A spin-4 Bose gas with collision energies 0, 1, 6, 0, 6: bounds for all particle numbers

N bosons of spin f = 4 share one spatial mode, so each has 9 states. With n_F the number of pairs of total spin F = 0, 2, 4, 6, 8,
H = n₂ + 6 n₄ + 6 n₈.
Bound the ground-state energy E_N for every N, and the energy per pair e = lim 2E_N/N².

Bounds are rounded outwards (lower ones down, upper ones up). Gaps and percentages come from the printed numbers.

The energy per pair is linear in the fractions x_F of pairs with each F, and any condensate bounds it from above. In one Zeeman state the x_F are squared Clebsch–Gordan coefficients, and the energies are about 6 for |4⟩, 3.2 for |3⟩, 4.473 for |2⟩, 3.645 for |1⟩ and 3.400 for |0⟩. The lowest has x = (0, 0, 0, 7/15, 8/15). Among all superpositions of two Zeeman states, the following have the two lowest interior minima. The state √p |3⟩ + √(1 − p) |−2⟩ has (16/5) p² + (246/55) (1 − p)² + (31/15) p(1 − p), which is 1049/444 ≤ 2.3627 at p = 227/370. The state √p |3⟩ + √(1 − p) |−1⟩ has (16/5) p² + (842/231) (1 − p)² + (30/11) p(1 − p), which is at most 2.3811 at p = 0.554. Varying all 9 amplitudes gives e ≤ 2.3322, with x ≈ (0.001, 0.202, 0.103, 0.442, 0.252).

For k = 1, …, 8, the rank-k multipole's square, N + 2 Σ R_k(F) n_F with the 6j symbol R_k(F) = 9{4 4 F; 4 4 k}, isn't negative. So G_k = Σ R_k(F) x_F ≥ −1/(N − 1), which tends to 0. Minimizing over the x_F under such conditions bounds e from below. Start from e ≥ 0 at x₀ = 1, and each time impose the violated one that gains most. Only the closest runners-up are named, and bounds come from the unrounded minima.
1. G₃ = (−770 x₀ − 167 x₂ + 365 x₄ − 119 x₆ + 196 x₈)/770 is −1 there. Imposing G₃ ≥ 0 gives e ≥ 1.4752, at x₄ = 119/484 and x₆ = 365/484. In its place, G₁ (which was −1.0) would give no gain, G₅ (which was −1.0) would give no gain and G₇ (which was −1.0) would give no gain.
2. G₂ = (1540 x₀ + 883 x₂ − 230 x₄ − 791 x₆ + 784 x₈)/1540 is −0.424 there. Imposing G₂ ≥ 0 gives e ≥ 2.0774, at x₂ ≈ 0.378, x₄ ≈ 0.283 and x₆ ≈ 0.339. In its place, G₁ (which was −0.085) would give 1.6363.
3. G₁ = (−20 x₀ − 17 x₂ − 10 x₄ + x₆ + 16 x₈)/20 is −0.446 there. Imposing G₁ ≥ 0 gives e ≥ 2.3232, at x₂ ≈ 0.202, x₄ ≈ 0.103, x₆ ≈ 0.444 and x₈ ≈ 0.251. In its place, G₆ (which was −0.021) would give 2.1252.
All 8 now hold. As Σ x_F = 1,
x₂ + 6 x₄ + 6 x₈ = 230/99 + (134/15) G₃ + (17/9) G₂ + (91/165) G₁ + (58/11) x₀,
so for every N, (230/99) N(N − 1) − (1126/99) N ≤ 2E_N ≤ 2.3322 N(N − 1).

Unrounded, the best condensate has G₁ ≈ 0, G₂ ≈ 0.0021, G₃ ≈ 0, G₄ ≈ 0.13, G₅ ≈ 0.25, G₆ ≈ 0.029, G₇ ≈ 0.11, G₈ ≈ 0.12. With its energy rounded up to 2.3322, the excess of 0.009 over 2.3232 comes from the certificate's terms (multiplier times value in the unrounded state), led by (58/11)·0.000922 for x₀ (54%) and (17/9)·0.00214 for G₂ (45%). The other 1% is rounding.

Any q of the bosons have at least the q-particle ground energy, so that energy per pair also bounds e. It can be taken for the plain H, or after subtracting the best multiples of the G_k.
q | levels | e ≥, plain | e ≥, with G_k | gap | time
2 | 5 | 0.0000 | 2.3232 | 0.72% | <1 ms
3 | 13 | 0.7205 | 2.3232 | 0.72% | 0.1 s
4 | 33 | 1.0970 | 2.3232 | 0.72% | 0.1 s
6 | 151 | 1.5678 | 2.3232 | 0.72% | 0.3 s
8 | 526 | 1.7657 | 2.3232 | 0.72% | 0.9 s
Gaps are shares of 161/45 − 2.3322, the gain over the mean pair energy. So 2.3232 ≤ e ≤ 2.3322. With the energy capped at that upper bound, the linear program proves that the optimal condensate has x₀ ≤ 0.002 and a spin per boson, √(20 G₁), of at most 0.58.

At finite N, the bounds on E_N are:
N | ≥ (same certificate) | ≥ (linear program at this N) | ≤ (diagonalization) | ≤ (condensate)
6 | 0.7 | 3.6 | 23.6 | 35.0
8 | 19.5 | 19.6 | 49.5 | 65.4
9 | 32.4 | 32.4 | 64.1 | 84.0
12 | 85.0 | 85.0 | 129.2 | 154.0
16 | 187.7 | 187.7 | 246.8 | 279.9